Two proposed lower bounds for three attracting masses, 5, 5 and 9

In the 3D continuum (ħ = 1), three particles with masses 5, 5 and 9 have
H = p₁²/10 + p₂²/10 + p₃²/18 − 1/r₁₂ − 2/r₁₃ − 1/r₂₃.
E is the bottom of the spectrum at zero total momentum, with no exchange symmetry imposed.
Test these claims.
(a) Pair 13 has at least −45/7, and particle 2, with reduced mass 70/19, is bound best when the pair is one point, so E ≥ −45/7 − (70/19)·2²/2.
(b) The local energy of exp(−5r₁₂/4 − 45r₁₃/14 − 45r₂₃/28) is at least its value for a large triangle, where the 1/r terms vanish and no cosine exceeds 1: E ≥ (−5/4 − 45/7 − 45/28 − 45/14 − 45/28 − 225/98)/4.

Final and intermediate bounds are rounded outwards (lower ones down, upper ones up), with their coefficients rounded in the safe direction. Gaps come from the printed bounds.

1. A trial state. Any state's mean energy bounds E from above. Put r₁₂ = x + y, r₁₃ = x + z, r₂₃ = y + z, with volume r₁₂r₁₃r₂₃ dx dy dz. For the weight exp(−αx − βy − γz), let Π = αβγ. In units of 1/Π³, the overlap (the integral of 1) is 2(α + β + γ)(αβ + αγ + βγ) − 4Π, and the integral of 1/r₁₂ is 2α²β² + (α + β + γ)Π. By parts, ψ = e^(−F) has ⟨p²⟩ = ⟨∇²F⟩/2. Take ψ = exp(−r₁₂ − 5r₁₃/2 − 3r₂₃/2).
ψ² has (α, β, γ) = (7, 5, 8), Π = 280 and overlap 2·20·131 − 4·280 = 4120. 1/r₁₂ gives 2·35² + 5600 = 8050, 1/r₁₃ gives 2·56² + 5600 = 11872 and 1/r₂₃ gives 2·40² + 5600 = 8800.
Then p₁² gives 8050 + (5/2)·11872 = 37730, p₂² gives 8050 + (3/2)·8800 = 21250 and p₃² gives (5/2)·11872 + (3/2)·8800 = 42880. The kinetic energy is 0.1·37730 + 0.1·21250 + (1/18)·42880 = 74522/9 and the net attraction is 8050 + 2·11872 + 8800 = 40594.
Multiplying the exponents by λ gives ⟨H⟩ ≤ 2.0098λ² − 9.8529λ. At λ ≈ 2.451, E ≤ −9.8529²/(4·2.0098) ≤ −12.07.

2. A bound that holds. Each of these momenta is conjugate to its pair's separation, and is squared using p₁ + p₂ + p₃ = 0:
k₁₂ = p₁/3 − 2p₂/3, k₁₂² = p₁²/3 + 2p₂²/3 − 2p₃²/9
k₁₃ = 0.6p₁ − 0.4p₃, k₁₃² = 0.6p₁² − 0.24p₂² + 0.4p₃²
k₂₃ = 0.8p₂ − p₃/5, k₂₃² = −0.16p₁² + 0.8p₂² + p₃²/5
The kinetic energy is at least 0.0894k₁₂² + 0.141k₁₃² + 0.0928k₂₃², term by term:
p₁²: (1/3)·0.0894 + 0.6·0.141 − 0.16·0.0928 ≤ 0.1
p₂²: (2/3)·0.0894 − 0.24·0.141 + 0.8·0.0928 = 0.1
p₃²: −(2/9)·0.0894 + 0.4·0.141 + 0.2·0.0928 ≤ 1/18
As ak² − g/r ≥ −g²/(4a), E ≥ −(1/0.0894 + 4/0.141 + 1/0.0928)/4 ≥ −12.59.

3. The claims.
(a) comes to −13.80 (rounded down), and is sound. In Jacobi coordinates the kinetic energy has no cross term, and at fixed r₁₃ the outer part can be shared as 1 : 1 between two atoms.
(b) comes to −4.11 (rounded down), and is false: the trial state lies at least 7.96 below it. Those exponents are half the cusp values, so −1/(2r₁₂) − 1/r₁₃ − 1/(2r₂₃) is left over and the local energy has no lower bound.

Result: −12.59 ≤ E ≤ −12.07. Relative to the trial state's total binding, 12.07, the gaps are 4.3% (shared kinetic energy) and 14.3% (claim (a)).